Two strictly correlated electrons in a dot of 14 squares

In the continuous plane, the density ρ is constant on unit squares, listed with their lowest corners: A (1,0) 0.1, B (1,1) 0.1, C (2,1) 0.1, D (3,1) 0.1, E (1,2) 0.2, F (2,2) 0.1, G (3,2) 0.1, H (4,2) 0.1, J (2,3) 0.3, K (3,3) 0.3, L (1,4) 0.1, M (2,4) 0.2, P (0,5) 0.1, Q (1,5) 0.1. Pairs at distance d repel with w = 1/d. V is the least mean repulsion of any plan, a joint distribution of the 2 positions with density ρ.

Bounds on V are rounded outwards (lower ones down, upper ones up). Gaps come from the printed numbers.

With ∫rρ = (4.9, 6.3) and ∫r²ρ ≈ 37.53, the mean d² of a pair is at most 2(37.53 − 63.7/2) ≈ 11.4, which would need a fixed centre of mass. As w is falling and convex in d², V ≥ 0.296.

A plan on cell centres becomes a continuous one, with the same distances, when all particles slide together across their cells. This one gives V ≤ 0.369:
probability | cells | d² | repulsion, rounded
0.1 | AJ | 10 | 0.316
0.1 | BK | 8 | 0.354
0.1 | CM | 9 | 0.333
0.1 | DM | 10 | 0.316
0.2 | EK | 5 | 0.447
0.1 | FQ | 10 | 0.316
0.1 | GL | 8 | 0.354
0.1 | HJ | 5 | 0.447
0.1 | JP | 8 | 0.354

For a lower bound, take any plan and round each coordinate up or down at random, independently and without bias, to a mesh of spacing h. That adds a variance of h²/6 on average, so if w″ ≤ κ the repulsion rises by at most κh²/6 for each pair and axis, or κh²/3 in all. Lowering 1/d to (3c² − d²)/(2c³) for d < c makes κ = 2/c³. Whatever the plan, each cell's weight goes equally to its corners, giving node occupations m. So for any potential u on the nodes, the rounded plan costs at least the mesh bound, Σmu + min(repulsion − Σu), minimized over all their configurations. For h = 1 and c = 3, with an optimal u rounded:
y = 0, x = 1, 2: m = 0.025, 0.025; u = 0.006, 0.025
y = 1, x = 1, 2, 3, 4: m = 0.05, 0.075, 0.05, 0.025; u = 0.06, 0.099, 0.096, 0.057
y = 2, x = 1, 2, 3, 4, 5: m = 0.075, 0.125, 0.1, 0.075, 0.025; u = 0.116, 0.19, 0.173, 0.131, 0.057
y = 3, x = 1, 2, 3, 4, 5: m = 0.05, 0.15, 0.2, 0.125, 0.025; u = 0.153, 0.246, 0.229, 0.173, 0.081
y = 4, x = 1, 2, 3, 4: m = 0.025, 0.15, 0.2, 0.075; u = 0.136, 0.213, 0.21, 0.155
y = 5, x = 0, 1, 2, 3: m = 0.025, 0.075, 0.1, 0.05; u = 0.042, 0.097, 0.136, 0.119
y = 6, x = 0, 1, 2: m = 0.025, 0.05, 0.025; u = 0, 0.042, 0.053
Rounded down, Σmu is 0.3127 and the minimum is 0.0063, with particles at (2, 3) and (5, 3).

Finer meshes, with upper bounds from sliding plans across cells of side h (the best of which stands for V in gap/V), give
h | nodes | c | mesh bound | κh²/3, rounded up | V ≥ | V ≤ | gap/V | time
1 | 27 | 3 | 0.319 | 0.025 | 0.294 | 0.369 | 22% | 0.02 s
1/2 | 81 | 2.7 | 0.3352 | 0.0085 | 0.3267 | 0.3493 | 6.6% | 0.02 s
1/3 | 163 | 2.7 | 0.3373 | 0.0038 | 0.3335 | 0.3454 | 3.5% | 0.05 s
1/4 | 273 | 2.6 | 0.3397 | 0.0024 | 0.3373 | 0.3445 | 2.1% | 0.1 s
1/6 | 577 | 2.6 | 0.3402 | 0.0011 | 0.3391 | 0.3436 | 1.3% | 0.4 s
1/8 | 993 | 2.5 | 0.34175 | 0.00067 | 0.34108 | 0.34330 | 0.65% | 2 s

Averages over the finest plan (uncertified):
one electron in | its partner's position | distance
A, around (1.5, 0.5) | (2.7, 3.6) | 3.3
B, around (1.5, 1.5) | (3.1, 3.8) | 2.9
C, around (2.5, 1.5) | (2.5, 4.4) | 2.9
D, around (3.5, 1.5) | (2.2, 4.0) | 2.9
E, around (1.5, 2.5) | (3.7, 3.6) | 2.6
F, around (2.5, 2.5) | (2.0, 5.3) | 3.0
G, around (3.5, 2.5) | (1.5, 4.7) | 3.0
H, around (4.5, 2.5) | (2.0, 3.3) | 2.7
J, around (2.5, 3.5) | (2.4, 2.2) | 3.1
K, around (3.5, 3.5) | (1.2, 2.8) | 2.8
L, around (1.5, 4.5) | (3.7, 2.5) | 3.0
M, around (2.5, 4.5) | (2.6, 1.8) | 2.9
P, around (0.5, 5.5) | (3.0, 3.2) | 3.4
Q, around (1.5, 5.5) | (2.7, 2.7) | 3.1